Quantum bond vibrations in an acyclic C₁₄H₁₆ skeleton

In a Su–Schrieffer–Heeger model without Coulomb terms, 14 π electrons in all, each of spin ½, move on 14 carbon atoms, bonded along 1–2–3–4–5–6–7–8–9, 3–14, 4–12–13, 6–10–11. The one-electron matrix h has −t on each of the 13 bonds, and each t is the coordinate of its own untruncated oscillator, with the potential (t − 1)²/κ and the quantum ω. In units of an unstrained bond's hopping, κ = 0.5 and ω = 0.1. Enclose the ground energy E, counted from the free oscillators' zero-point energy.

Bounds are rounded outwards (lower ones down, upper ones up), and both terms of a bond's energy are rounded so as to lower it. The tables' gaps come from the printed numbers.

At t = 1, det(x + h) = x¹⁴ − 13x¹² + 63x¹⁰ − 144x⁸ + 163x⁶ − 87x⁴ + 19x² − 1. The occupied Hückel levels are −2.211, −1.880, −1.368, −1.259, −0.797, −0.640, −0.274, which give −16.858. A Lewis structure that doubles 1–2, 3–14, 4–5, 6–7, 8–9, 10–11, 12–13, at t = 1.5, gives E ≤ −7·2.5 = −17.5.

At any geometry the electrons' energy is at least −tr|X|, with X = h − μ, and tr|X| ≤ tr(A + XA⁻¹X)/2 for every matrix A > 0. That is quadratic in the t's, so H lies above a set of softened harmonic oscillators. For μ = 0 and a diagonal A, each atom adds −A/2. A bond gains −ct², with c the mean of 1/A on its two atoms, and its ground energy is −c/(1 − κc) + (ω/2)(√(1 − κc) − 1).
A = 1.9, as in McClelland's bound, gives E ≥ −14·0.95 − 13(0.7143 + 0.0071) = −22.6782. Better, take A = 1.4 on the five atoms with one bond, 1.9 on the six atoms with two bonds and 2.3 on the three atoms with three bonds:
four bonds of type 1–2: c = 165/266, 1 − κc = 367/532, energy −0.8992 − 0.0085
one bond of type 1–3: c = 185/322, 1 − κc = 459/644, energy −0.8062 − 0.0078
one bond of type 2–2: c = 10/19, 1 − κc = 14/19, energy −0.7143 − 0.0071
six bonds of type 2–3: c = 210/437, 1 − κc = 332/437, energy −0.6326 − 0.0065
one bond of type 3–3: c = 10/23, 1 − κc = 18/23, energy −0.5556 − 0.0058
So E ≥ −(5·1.4 + 6·1.9 + 3·2.3)/2 − 4·0.9077 − 1·0.814 − 1·0.7214 − 6·0.6391 − 1·0.5614 = −22.2122.

From above, relaxing the bonds to t = 1 + κp, with p the bond order, moves the levels to −2.83, −2.43, −1.87, −1.72, −1.19, −0.99, −0.47, at an elastic cost of 3.089. From the unrounded levels, that determinant gives E ≤ −19.894, and mixing in states with one phonon and one electron–hole pair gives E ≤ −19.921 (20 ms). The unrounded levels' HOMO–LUMO gap goes from 0.548 to 0.947. The tables give upper minus lower bound relative to the upper bound's gain over Hückel, here 3.063. The choice A = |X|, with μ at the Fermi level, makes the inequality exact at one geometry. At the relaxed one its diagonal is 1.37, 1.78, 2.06, 1.95, 1.61, 2.01, 1.58, 1.83, 1.28, 1.79, 1.35, 1.80, 1.33, 1.23. The first two rows are worked above, and each later bound is a separate certificate with a full matrix A.
A | E ≥ | gap
a number | −22.6782 | 90%
by number of bonds | −22.2122 | 75%
|X| with every t ≈ 1.32 | −20.373 | 15%
|X| at the relaxed geometry | −20.043 | 4.0%
optimized (20 ms) | −20.041 | 3.9%

At the relaxed geometry the comparison potential touches the true one and is convex, so for classical nuclei that geometry is the global minimum (to 10⁻⁶ in energy). The optimized A leaves frequencies of 0.64, 0.67, 0.70, 0.71, 0.74, 0.76, 0.78, 0.82, 0.83, 0.85, 0.86, 0.87, 0.88 times ω. Against the determinant it loses 0.147, 1.3% of that in the potential's minimum and 98.7% in zero-point energy, while the phonon admixture gains 0.027. Uncertified:
bonds | Hückel p | relaxed t | mean t in the lower bound
1–2 | 0.91 | 1.47 | 1.46
2–3 | 0.41 | 1.18 | 1.18
3–4 | 0.40 | 1.18 | 1.18
3–14 | 0.81 | 1.43 | 1.42
4–5 | 0.71 | 1.38 | 1.37
4–12 | 0.45 | 1.19 | 1.20
5–6 | 0.50 | 1.22 | 1.23
6–7 | 0.68 | 1.37 | 1.36
6–10 | 0.42 | 1.19 | 1.19
7–8 | 0.52 | 1.23 | 1.23
8–9 | 0.84 | 1.44 | 1.44
10–11 | 0.90 | 1.46 | 1.46
12–13 | 0.88 | 1.46 | 1.45

one change | range of relaxed t | E ≥, relaxed A | E ≥, optimized A | E ≤ | gap
ω = 0.03 | as above | −19.940 | −19.939 | −19.903 | 1.2%
ω = 0.3 | as above | −20.338 | −20.322 | −19.969 | 11%
ω = 0.5 | as above | −20.634 | −20.591 | −20.010 | 18%
ω = 1 | as above | −21.372 | −21.225 | −20.093 | 35%
κ = 0.1 | 1.04 to 1.09 | −17.493 | −17.493 | −17.463 | 5.0%
κ = 0.2 | 1.08 to 1.18 | −18.129 | −18.128 | −18.072 | 4.6%
κ = 0.3 | 1.11 to 1.28 | −18.766 | −18.764 | −18.685 | 4.3%
κ = 1.2 | 1.35 to 2.15 | −24.571 | −24.567 | −24.354 | 2.8%
κ = 1.5 | 1.40 to 2.44 | −26.540 | −26.537 | −26.297 | 2.5%